Supersymmetric fermions on a graph of six sites and eight bonds

Spinless fermions may not occupy both ends of a bond, and the bonds are 1–2, 2–3, 2–4, 2–5, 2–6, 3–6, 4–5, 5–6. Pᵢ projects on the states with all neighbours of i empty, and H = Σᵢ λᵢ²Pᵢ + Σ λᵢλⱼ(Pᵢc†ᵢcⱼPⱼ + h.c.), the second sum over bonds. Find the lowest eigenvalue E₀, and the particle numbers N at which it occurs, for
  (a) λ = (1, 2, 2, 2, 2, 2)
  (b) λ = (1, 3, 1, 1, 1, 1)
  (c) λ = (1, 1, 3, 1, 3, 1)
  (d) λ = (1, 3, 3, 3, 2, 2)

(a) Q = Σ λᵢcᵢPᵢ has Q² = 0 and QQ† + Q†Q = H. So H ≥ 0, and Q pairs every state of positive energy with one of the other parity. Counting configurations by N gives Witten's index 1 − 6 + 7 − 3 = −1, so E₀ = 0. With kets listing the occupied sites, created in ascending order, Q|i⟩ = λᵢ|∅⟩ and
  Q|13⟩ = −2|1⟩ + |3⟩; Q|14⟩ = −2|1⟩ + |4⟩; Q|15⟩ = −2|1⟩ + |5⟩; Q|16⟩ = −2|1⟩ + |6⟩; Q|34⟩ = −2|3⟩ + 2|4⟩; Q|35⟩ = −2|3⟩ + 2|5⟩; Q|46⟩ = −2|4⟩ + 2|6⟩
  Q|134⟩ = 2|13⟩ − 2|14⟩ + |34⟩; Q|135⟩ = 2|13⟩ − 2|15⟩ + |35⟩; Q|146⟩ = 2|14⟩ − 2|16⟩ + |46⟩
On N = 1 to 3, Q has the ranks 1, 4, 3, whatever the λ, as rescaling each ket by the product of its λᵢ shows. A sector has as many zero-energy states as configurations, minus the ranks of Q into it and out of it. At N = 1 the number of zero-energy states is 6 − 1 − 4 = 1, namely 2|1⟩ − 17|2⟩ + 4|3⟩ + 4|4⟩ + 4|5⟩ + 4|6⟩. On that state Q gives the coefficients 2 − 34 + 8 + 8 + 8 + 8 on |∅⟩, and Q† gives −4 + 4 on |13⟩, −4 + 4 on |14⟩, −4 + 4 on |15⟩, −4 + 4 on |16⟩, −8 + 8 on |34⟩, −8 + 8 on |35⟩, −8 + 8 on |46⟩. All these sums vanish. So E₀ = 0, and it occurs only at N = 1.

(b) Now
  Q|13⟩ = −|1⟩ + |3⟩; Q|14⟩ = −|1⟩ + |4⟩; Q|15⟩ = −|1⟩ + |5⟩; Q|16⟩ = −|1⟩ + |6⟩; Q|34⟩ = −|3⟩ + |4⟩; Q|35⟩ = −|3⟩ + |5⟩; Q|46⟩ = −|4⟩ + |6⟩
  Q|134⟩ = |13⟩ − |14⟩ + |34⟩; Q|135⟩ = |13⟩ − |15⟩ + |35⟩; Q|146⟩ = |14⟩ − |16⟩ + |46⟩
On N = 1 to 3, Q has the ranks 1, 4, 3. At N = 1 the number of zero-energy states is 6 − 1 − 4 = 1, namely 3|1⟩ − 5|2⟩ + 3|3⟩ + 3|4⟩ + 3|5⟩ + 3|6⟩. On that state Q gives the coefficients 3 − 15 + 3 + 3 + 3 + 3 on |∅⟩, and Q† gives −3 + 3 on |13⟩, −3 + 3 on |14⟩, −3 + 3 on |15⟩, −3 + 3 on |16⟩, −3 + 3 on |34⟩, −3 + 3 on |35⟩, −3 + 3 on |46⟩. All these sums vanish. So E₀ = 0, and it occurs only at N = 1.

(c) Now
  Q|13⟩ = −3|1⟩ + |3⟩; Q|14⟩ = −|1⟩ + |4⟩; Q|15⟩ = −3|1⟩ + |5⟩; Q|16⟩ = −|1⟩ + |6⟩; Q|34⟩ = −|3⟩ + 3|4⟩; Q|35⟩ = −3|3⟩ + 3|5⟩; Q|46⟩ = −|4⟩ + |6⟩
  Q|134⟩ = |13⟩ − 3|14⟩ + |34⟩; Q|135⟩ = 3|13⟩ − 3|15⟩ + |35⟩; Q|146⟩ = |14⟩ − |16⟩ + |46⟩
On N = 1 to 3, Q has the ranks 1, 4, 3. At N = 1 the number of zero-energy states is 6 − 1 − 4 = 1, namely |1⟩ − 21|2⟩ + 3|3⟩ + |4⟩ + 3|5⟩ + |6⟩. On that state Q gives the coefficients 1 − 21 + 9 + 1 + 9 + 1 on |∅⟩, and Q† gives −3 + 3 on |13⟩, −1 + 1 on |14⟩, −3 + 3 on |15⟩, −1 + 1 on |16⟩, −3 + 3 on |34⟩, −9 + 9 on |35⟩, −1 + 1 on |46⟩. All these sums vanish. So E₀ = 0, and it occurs only at N = 1.

(d) Now
  Q|13⟩ = −3|1⟩ + |3⟩; Q|14⟩ = −3|1⟩ + |4⟩; Q|15⟩ = −2|1⟩ + |5⟩; Q|16⟩ = −2|1⟩ + |6⟩; Q|34⟩ = −3|3⟩ + 3|4⟩; Q|35⟩ = −2|3⟩ + 3|5⟩; Q|46⟩ = −2|4⟩ + 3|6⟩
  Q|134⟩ = 3|13⟩ − 3|14⟩ + |34⟩; Q|135⟩ = 2|13⟩ − 3|15⟩ + |35⟩; Q|146⟩ = 2|14⟩ − 3|16⟩ + |46⟩
On N = 1 to 3, Q has the ranks 1, 4, 3. At N = 1 the number of zero-energy states is 6 − 1 − 4 = 1, namely |1⟩ − 9|2⟩ + 3|3⟩ + 3|4⟩ + 2|5⟩ + 2|6⟩. On that state Q gives the coefficients 1 − 27 + 9 + 9 + 4 + 4 on |∅⟩, and Q† gives −3 + 3 on |13⟩, −3 + 3 on |14⟩, −2 + 2 on |15⟩, −2 + 2 on |16⟩, −9 + 9 on |34⟩, −6 + 6 on |35⟩, −6 + 6 on |46⟩. All these sums vanish. So E₀ = 0, and it occurs only at N = 1.